Do the charges −1, −1.1 and 1.05 bind at masses 1, 0.9 and 1/4?

In the 3D continuum (ħ = 1), three particles with masses 1, 0.9 and 1/4 and charges −1, −1.1 and 1.05 have
H = p₁²/2 + 5p₂²/9 + 2p₃² + 1.1/r₁₂ − 1.05/r₁₃ − 1.155/r₂₃.
E is the bottom of the spectrum at zero total momentum.

Final and intermediate bounds are rounded outwards (lower ones down, upper ones up), with their coefficients rounded in the safe direction. Percentages come from the printed numbers.

1. The threshold. The atom 13 has reduced mass 0.2 and energy −0.11025 and the atom 23 has reduced mass 9/46 and energy −480249/3680000, so binding means E < −480249/3680000 ≈ −0.13050. Far away, particle 1 feels 1/(20r), so any binding has to come from short distances.

2. One exponential. Any state's mean energy bounds E from above. Put r₁₂ = x + y, r₁₃ = x + z, r₂₃ = y + z, with volume r₁₂r₁₃r₂₃ dx dy dz. For the weight exp(−αx − βy − γz), let Π = αβγ. In units of 1/Π³, the overlap (the integral of 1) is 2(α + β + γ)(αβ + αγ + βγ) − 4Π, and the integral of 1/r₁₂ is 2α²β² + (α + β + γ)Π. By parts, ψ = e^(−F) has ⟨p²⟩ = ⟨∇²F⟩/2. Between two exponentials with exponents a, b and a′, b′ at a particle, its p² gives (a + b)(a′ + b′) − (ab′ + a′b)(1 − cos θ), with θ the angle there, and the integral of 1 − cos θ₁ is 4α²(β + γ). Take ψ = exp(−r₁₂/2 − 13r₂₃/2).
ψ² has (α, β, γ) = (1, 14, 13), Π = 182 and overlap 2·28·209 − 4·182 = 10976. 1/r₁₂ gives 2·14² + 5096 = 5488, 1/r₁₃ gives 2·13² + 5096 = 5434 and 1/r₂₃ gives 2·182² + 5096 = 71344.
Then p₁² gives (1/2)·5488 = 2744, p₂² gives (1/2)·5488 + (13/2)·71344 = 466480 and p₃² gives (13/2)·71344 = 463736. The kinetic energy is (1/2)·2744 + (5/9)·466480 + 2·463736 = 10691996/9 and the net attraction is −1.1·5488 + 1.05·5434 + 1.155·71344 = 82071.22.
Multiplying the exponents by λ gives ⟨H⟩ ≤ 108.237λ² − 7.47733λ. At λ ≈ 0.03454, E ≤ −7.47733²/(4·108.237) ≤ −0.12913. That is 1.1% above −480249/3680000.

3. Two exponentials. Take ψ = φ + χ, with φ = exp(−r₁₂ − 14r₂₃) and χ = exp(−r₁₂ − 13r₁₃ − 3r₂₃).
φ² has (α, β, γ) = (2, 30, 28), Π = 1680 and overlap 2·60·956 − 4·1680 = 108000. 1/r₁₂ gives 2·60² + 100800 = 108000, 1/r₁₃ gives 2·56² + 100800 = 107072 and 1/r₂₃ gives 2·840² + 100800 = 1512000.
Then p₁² gives 108000, p₂² gives 108000 + 14·1512000 = 21276000 and p₃² gives 14·1512000 = 21168000. The kinetic energy is (1/2)·108000 + (5/9)·21276000 + 2·21168000 = 54210000 and the net attraction is −1.1·108000 + 1.05·107072 + 1.155·1512000 = 1739985.6.
φχ has (α, β, γ) = (15, 19, 30), Π = 8550 and overlap 2·64·1305 − 4·8550 = 132840. 1/r₁₂ gives 2·285² + 547200 = 709650, 1/r₁₃ gives 2·450² + 547200 = 952200 and 1/r₂₃ gives 2·570² + 547200 = 1197000. The three 1 − cos θ give 44100, 64980 and 122400.
Then p₁² gives 14·132840 − 13·44100 = 1286460, p₂² gives 60·132840 − 17·64980 = 6865740 and p₃² gives 224·132840 − 182·122400 = 7479360. The kinetic energy is (1/2)·1286460 + (5/9)·6865740 + 2·7479360 = 19416250 and the net attraction is −1.1·709650 + 1.05·952200 + 1.155·1197000 = 1601730.
χ² has (α, β, γ) = (28, 8, 32), Π = 7168 and overlap 2·68·1376 − 4·7168 = 158464. 1/r₁₂ gives 2·224² + 487424 = 587776, 1/r₁₃ gives 2·896² + 487424 = 2093056 and 1/r₂₃ gives 2·256² + 487424 = 618496.
Then p₁² gives 587776 + 13·2093056 = 27797504, p₂² gives 587776 + 3·618496 = 2443264 and p₃² gives 13·2093056 + 3·618496 = 29065216. The kinetic energy is (1/2)·27797504 + (5/9)·2443264 + 2·29065216 = 660478976/9 and the net attraction is −1.1·587776 + 1.05·2093056 + 1.155·618496 = 2265518.08.
Relative to φ², the other two have the weights 2·(56/285)³ ≈ 0.01517258 and (15/64)³ ≈ 0.01287460. The sums are about 112055.7 for the norm, 55449420 for the kinetic energy and 1793456 for the attraction.
Multiplying the exponents by λ gives ⟨H⟩ ≤ 494.839λ² − 16.0050λ. At λ ≈ 0.01617, E ≤ −16.0050²/(4·494.839) ≤ −0.12941.

Result: E ≤ −480249/3680000, the threshold itself. The trial states reach only −0.12941, so they fail to prove binding. A large basis reaches −0.13105 (uncertified).

Second case. Three particles with masses 1, 0.9 and 1/4 and charges −1, −0.95 and 1.1 have
H = p₁²/2 + 5p₂²/9 + 2p₃² + 0.95/r₁₂ − 1.1/r₁₃ − 1.045/r₂₃.

1. The threshold. The atom 13 has reduced mass 0.2 and energy −0.121 and the atom 23 has reduced mass 9/46 and energy −393129/3680000, so binding means E < −0.121. Far away, particle 2 feels −0.095/r, which guarantees some binding but not how much.

2. One exponential. Take ψ = exp(−r₁₂/2 − 11r₁₃/2 − r₂₃).
ψ² has (α, β, γ) = (12, 3, 13), Π = 468 and overlap 2·28·231 − 4·468 = 11064. 1/r₁₂ gives 2·36² + 13104 = 15696, 1/r₁₃ gives 2·156² + 13104 = 61776 and 1/r₂₃ gives 2·39² + 13104 = 16146.
Then p₁² gives (1/2)·15696 + (11/2)·61776 = 347616, p₂² gives (1/2)·15696 + 16146 = 23994 and p₃² gives (11/2)·61776 + 16146 = 355914. The kinetic energy is (1/2)·347616 + (5/9)·23994 + 2·355914 = 898966 and the net attraction is −0.95·15696 + 1.1·61776 + 1.045·16146 = 69914.97.
Multiplying the exponents by λ gives ⟨H⟩ ≤ 81.2515λ² − 6.31914λ. At λ ≈ 0.03889, E ≤ −6.31914²/(4·81.2515) ≤ −0.12286. That is 1.5% below −0.121.

3. Two exponentials. Take ψ = φ + 0.9χ, with φ = exp(−3r₁₃ − 7r₂₃) and χ = exp(−r₁₂ − 7r₁₃ − r₂₃).
φ² has (α, β, γ) = (6, 14, 20), Π = 1680 and overlap 2·40·484 − 4·1680 = 32000. 1/r₁₂ gives 2·84² + 67200 = 81312, 1/r₁₃ gives 2·120² + 67200 = 96000 and 1/r₂₃ gives 2·280² + 67200 = 224000.
Then p₁² gives 3·96000 = 288000, p₂² gives 7·224000 = 1568000 and p₃² gives 3·96000 + 7·224000 = 1856000. The kinetic energy is (1/2)·288000 + (5/9)·1568000 + 2·1856000 = 42544000/9 and the net attraction is −0.95·81312 + 1.1·96000 + 1.045·224000 = 262433.6.
φχ has (α, β, γ) = (11, 9, 18), Π = 1782 and overlap 2·38·459 − 4·1782 = 27756. 1/r₁₂ gives 2·99² + 67716 = 87318, 1/r₁₃ gives 2·198² + 67716 = 146124 and 1/r₂₃ gives 2·162² + 67716 = 120204. The three 1 − cos θ give 13068, 9396 and 25920.
Then p₁² gives 24·27756 − 3·13068 = 626940, p₂² gives 14·27756 − 7·9396 = 322812 and p₃² gives 80·27756 − 52·25920 = 872640. The kinetic energy is (1/2)·626940 + (5/9)·322812 + 2·872640 = 2238090 and the net attraction is −0.95·87318 + 1.1·146124 + 1.045·120204 = 203397.48.
χ² has (α, β, γ) = (16, 4, 16), Π = 1024 and overlap 2·36·384 − 4·1024 = 23552. 1/r₁₂ gives 2·64² + 36864 = 45056, 1/r₁₃ gives 2·256² + 36864 = 167936 and 1/r₂₃ gives 2·64² + 36864 = 45056.
Then p₁² gives 45056 + 7·167936 = 1220608, p₂² gives 45056 + 45056 = 90112 and p₃² gives 7·167936 + 45056 = 1220608. The kinetic energy is (1/2)·1220608 + (5/9)·90112 + 2·1220608 = 27914240/9 and the net attraction is −0.95·45056 + 1.1·167936 + 1.045·45056 = 189009.92.
Relative to φ², the other two have the weights 1.8·(280/297)³ ≈ 1.508264 and 0.81·(105/64)³ ≈ 3.576951. The sums are about 158107.7 for the norm, 19196950 for the kinetic energy and 1245290 for the attraction.
Multiplying the exponents by λ gives ⟨H⟩ ≤ 121.417λ² − 7.87621λ. At λ ≈ 0.03243, E ≤ −7.87621²/(4·121.417) ≤ −0.12773.

Result: E ≤ −0.12773. The system is bound by at least 0.12773 − 0.121 = 0.00673, or about 5.6% of the atom's binding energy. A large basis gives −0.13295 (uncertified), so the proof finds about 56% of the binding.
Step 3's state has ⟨1/r₁₂⟩ ≤ 0.0768, ⟨1/r₁₃⟩ ≈ 0.188 and ⟨1/r₂₃⟩ ≈ 0.116. So it stays below −0.121 while the coefficient of 1/r₁₂ is under 0.95 + 0.00673/0.0768 ≥ 1.037.